Deep tunnelling of CD₃ in 2-methylfuran

The CD₃ group of 2-methylfuran (SMILES Cc1ccco1) turns about its C–C bond. In cm⁻¹, on 2π-periodic functions,

H = −2.95 d²/dφ² + V, V = 365(1 − cos 3φ)/2 − 12(1 − cos 6φ)/2.

V was fitted to MP2/def2-TZVP energies along a relaxed scan, and F = 2.95 comes from the reduced moment of inertia; the rounded numbers define H.

The ground state, of energy E₀, has period 2π/3. The lowest level whose state gains a phase exp(2πi/3) over that angle lies higher by δ. Bound δ without subtracting two energies. All claims are about this model, not about experiment.

Bounds on E₀, δ and the integrals M and R are rounded outwards (lower ones down, upper ones up), but the tabulated q± and ψ± to the nearest. Ratios, percentages and bounds on δ come from the printed numbers.

Put θ = 3φ, let ψ be the ground state, and write M = ∫ψ² dθ and R = ∫ψ⁻² dθ over one period. Write the other state as fψ, with f(θ + 2π) = exp(2πi/3)f(θ). Then δ = min 26.55∫ψ²|f′|²/∫ψ²|f|². Over any period f changes by √3|f|, so by Cauchy–Schwarz 3|f|² ≤ R∫ψ²|f′|², and δ ≥ 79.65/(MR). Since 4·12 < 365, V rises all the way from θ = 0 to π, and ψ falls. Now try f = 1 + (exp(2πi/3) − 1)t, with t(θ) = R⁻¹∫₀^θ ψ⁻². It has |f|² = 1 − 3t(1 − t), and ψ²t ≤ θ/R up to π, so ∫ψ²|f|² ≥ M − 3π²/R and δ ≤ 79.65/(MR − 3π²).

A rough E₀ is enough. With c = cos θ, exp(1.6c) has local energy 102.532 − 140.02c + 79.968c² ≥ 41.2, which is Barta's lower bound. The state cos^6(θ/2) has ⟨c⟩ = 6/7 and energy 26.55·6²/44 + 365/14 − 12·13/(7·8) ≈ 21.72 + 26.07 − 2.79. So 41.2 ≤ E₀ ≤ 45.1.

Start at the barrier top with ψ = 1, ψ′ = 0, and follow ψ″ = qψ, q = (V − E₀)/26.55, into the well. By Sturm's comparison a larger q makes ψ larger. On 4 steps of 45°, use q₊ = (max V − 41.2)/26.55 or q₋ = (min V − 45.1)/26.55, with values of ψ± at each step's end:

θ | V | q₋ | q₊ | ψ₋ | ψ₊
180° to 135° | 365.0 to 305.5 | 9.810 | 12.20 | 5.89 | 7.80
135° to 90° | 305.5 to 170.5 | 4.723 | 9.957 | 39.1 | 97.5
90° to 45° | 170.5 to 47.5 | 0.08863 | 4.870 | 108 | 667
45° to 0° | 47.5 to 0.0 | −1.699 | 0.2355 | held | 1910

The first entries are cosh(3.132π/4) and cosh(3.492π/4). ψ₋ is held constant from the step on which it would turn down, since the true ψ keeps rising. Integrating exactly, M ≤ 2∫ψ₊² ≤ 2950000 and R ≤ 2∫ψ₋⁻² ≤ 0.641, which already proves δ ≥ 4.21×10⁻⁵ cm⁻¹. The table refines the steps, and its starred rows use 44.822 ≤ E₀ ≤ 44.824, from 9 plane waves and a Schur complement.

steps | M | R | δ | upper/lower | time
4 | [28100, 2950000] | [0.572, 0.641] | [4.21×10⁻⁵, 0.00497] | 120 | 1 ms
20 | [233000, 658000] | [0.5750, 0.5835] | [0.000207, 0.000595] | 2.9 | 2 ms
100 | [334000, 470000] | [0.5762, 0.5808] | [0.000291, 0.000414] | 1.42 | 7 ms
500 | [358000, 438000] | [0.5765, 0.5804] | [0.000313, 0.000386] | 1.23 | 40 ms
2500 | [363000, 432000] | [0.5766, 0.5803] | [0.000317, 0.000381] | 1.20 | 200 ms
2500* | [367500, 370200] | [0.579952, 0.579990] | [0.0003709, 0.0003738] | 1.0078 | 200 ms
20000* | [368700, 369060] | [0.5799679, 0.5799742] | [0.00037211, 0.00037254] | 1.0012 | 1.4 s

At 2500 steps the rough E₀ accounts for 96% of ln(upper/lower). In the end E₀ is known to 0.002 cm⁻¹ and δ to 4.3×10⁻⁷, or 0.12% of itself; subtraction would need both levels to 9 digits (uncertified, it gives 0.00037230). Half a tunnelling period of the CD₃ group in 2-methylfuran is about 4.5×10⁻⁸ s. Mathieu's deep-well formula 159.3·√(2/π)·s^(3/4)·exp(−4√s), with s = 365/26.55 ≈ 13.7476 and the term −12(1 − cos 6φ)/2 ignored, gives 0.000329, or 0.884 times the lower bound.

Gaps and ratios use the printed bounds unless stated. Intermediate decimals and uncertified values are each rounded from full precision. The final bounds are the row with 20000 steps, and the worked staircase is the first row.